Exactly solvable pieces for the SU(3) Heisenberg model on a modulated body-centred cubic lattice, J = (1, 1/2, 3/4)

SU(3) spins, each with three colours, sit on an infinite body-centred cubic lattice with a periodic pattern of couplings. Its 3D cell has four sites (A1 to A4), and A4(0,0,−1) is A4 shifted by (0,0,−1) cells. Each cell's 16 bonds form three symmetry classes:
class 1, J₁ = 1: A1–A2, A1–A3, A2–A4, A3–A4(0,0,−1) (making chains)
class 2, J₂ = 1/2: A1–A2(1,0,0), A1–A2(0,−1,0), A1–A3(−1,0,0), A1–A3(0,−1,0), A2–A4(−1,0,0), A2–A4(0,−1,0), A3–A4(1,0,−1), A3–A4(0,−1,−1) (making separate nets)
class 3, J₃ = 3/4: A1–A2(1,−1,0), A1–A3(−1,−1,0), A2–A4(−1,−1,0), A3–A4(1,−1,−1) (making chains)
H = Σ J Pᵢⱼ counts each bond once, and Pᵢⱼ swaps two sites' colours. Bound the ground-state energy per site, e.

Decimal bounds are rounded outwards (lower ones down, upper ones up). Gaps and percentages come from the printed numbers.

Let pₖ be the mean of ⟨P⟩ over class k. The classes have 1, 2 and 1 bonds per site, so e = p₁ + p₂ + (3/4)p₃. An operator inequality on a small piece, averaged over its symmetry copies, constrains p₁, p₂ and p₃ in any state. Minimizing e under such constraints gives a lower bound. A piece's sites are numbered as listed. The sum C of all swaps within a set equals Σ (column − row) over the boxes of its Young diagram, which has at most three rows, and subsets' diagrams combine by the Littlewood–Richardson rule. Diagrams are given by row lengths, in the order of the C terms.

Single bonds allow −1 ≤ p₁, p₂, p₃ ≤ 1, so e ≥ −11/4, with the optimum p = (−1, −1, −1).

Stars.
(a) On the four-arm star {A1, A2, A3, A2(1,−1,0), A3(−1,−1,0)}, P₁₂+P₁₃+P₁₄+P₁₅ = C(1…5) − C(2…5) has minimum −2, at [2,2,1] [2,2] (C = −2, 0) and [3,1,1] [3,1] (C = 0, 2), and next −1, at [4,1] [4] (C = 5, 6). Its bonds 1–2, 1–3 (class 1) and 1–4, 1–5 (class 3) give 2p₁ + 2p₃ ≥ −2, which the last optimum's −4 violates.
(b) On the six-arm star {A1, A2, A3, A2(1,0,0), A2(0,−1,0), A3(−1,0,0), A3(0,−1,0)}, P₁₂+P₁₃+P₁₄+P₁₅+P₁₆+P₁₇ = C(1…7) − C(2…7) has minimum −2, at [3,3,1] [3,3] (C = 1, 3), [4,2,1] [4,2] (C = 3, 5) and [5,1,1] [5,1] (C = 7, 9), and next −1. Its bonds 1–2, 1–3 (class 1) and 1–4, 1–5, 1–6, 1–7 (class 2) give 2p₁ + 4p₂ ≥ −2, which the last optimum's −6 violates.
(c) On the eight-arm star {A1, A2, A3, A2(1,0,0), A2(0,−1,0), A3(−1,0,0), A3(0,−1,0), A2(1,−1,0), A3(−1,−1,0)}, P₁₂+P₁₃+P₁₄+P₁₅+P₁₆+P₁₇+P₁₈+P₁₉ = C(1…9) − C(2…9) has minimum −2, at [4,4,1] [4,4] (C = 6, 8), [5,3,1] [5,3] (C = 8, 10), [6,2,1] [6,2] (C = 12, 14) and others, and next −1. Its bonds 1–2, 1–3 (class 1), 1–4, 1–5, 1–6, 1–7 (class 2) and 1–8, 1–9 (class 3) give 2p₁ + 4p₂ + 2p₃ ≥ −2, which the last optimum's −8 violates.
By (a), (b) and (c), e = (1/4)(2p₁ + 2p₃) + (1/8)(2p₁ + 4p₂) + (1/8)(2p₁ + 4p₂ + 2p₃) ≥ −1/2 − 1/4 − 1/4 = −1, now at p = (−1, 0, 0).

Complete multipartite pieces.
(d) On the square {A1, A4, A2, A2(1,0,0)} (opposite corners first), P₁₃+P₁₄+P₂₃+P₂₄ = C(1…4) − C(3,4) − C(1,2) has minimum −2, at [2,1,1] [2] [1,1] (C = −2, 1, −1) and [2,2] [2] [2] (C = 0, 1, 1), up to swapping like groups of sites, and next 0, for example at [2,1,1] [1,1] [1,1] (C = −2, −1, −1). Its bonds 1–3, 2–3 (class 1) and 1–4, 2–4 (class 2) give 2p₁ + 2p₂ ≥ −2, which the last optimum's −2 just meets.
They gain nothing, as p = (−1, 0, 0) still satisfies all 5 inequalities kept for these pieces. The others aren't listed here.

Trial states give upper bounds.
A group of n sites, antisymmetrized in n colours, has P = −1 inside. Between groups of n and m sites with s colours in common, ⟨P⟩ = s/(nm).
Colour {A1, A3} with 1,2, {A2, A4} with 1,3, {A1(0,1,0), A3(0,1,0)} with 2,3, {A2(0,1,0), A4(0,1,0)} with 1,2, {A1(0,2,0), A2(0,2,0)} with 1,3 and {A3(0,2,0), A4(0,2,−1)} with 2,3, and repeat by (1,0,0), (0,3,0) and (0,0,1). Then p₁ = (6 × (−1) + 6 × 1/4)/12 = −3/8, p₂ = (18 × 1/4 + 6 × 1/2)/24 = 5/16 and p₃ = 1/4, so e ≤ 1/8 = 0.125.
Colour {A1, A3, A4(0,0,−1)} with 1,2,3, {A2, A4, A3(0,0,1)} with 1,2,3, {A1(0,0,1), A2(0,0,1), A4(0,0,1)} with 1,2,3 and {A1(0,0,2), A2(0,0,2), A3(0,0,2)} with 1,2,3, and repeat by (1,0,0), (0,1,0) and (0,0,3). Then p₁ = (8 × (−1) + 4 × 1/3)/12 = −5/9, p₂ = 1/3 and p₃ = 1/3, so e ≤ 1/36 < 0.0278.
Random colours have e = 11/12, and the second state gains 8/9 on that.

Each row keeps the pieces above it, except in the last column. Gaps run from the exact fractions above to the 1/36 of the second state, relative to that gain.
pieces added | inequalities kept for these pieces (the strongest for each left side) | e ≥ | gap | e ≥ from these and single bonds
single bonds | 6 | −2.7500 | 313% | −2.7500
stars | 18 | −1.0000 | 116% | −1.0000
complete multipartite pieces | 5 | −1.0000 | 116% | −1.7500
The last column also rests on:
  for complete multipartite pieces, e = (3/4)p₃ + (1/2)(2p₁ + 2p₂) ≥ −3/4 − 1 = −7/4
Of the inequalities kept in all rows together, 19 aren't printed above, as no bound in the table needs them.

So −1.0000 ≤ e ≤ 0.0278. The second state leaves slack 14/9 in (a), 20/9 in (b) and 26/9 in (c). Multiplied by 1/4, 1/8 and 1/8, that is 38%, 27% and 35% of the gap of 37/36.

Varying J₂ alone also uses:
  4p₂ ≥ −2, from equal weights on the four-arm star {A1, A2(1,0,0), A2(0,−1,0), A3(−1,0,0), A3(0,−1,0)}
The bound is then a broken line:
J₂ | optimal p | e ≥
0 to 1 | (−1, 0, 0) | −1
1 to 2 | (0, −1/2, 0) | −J₂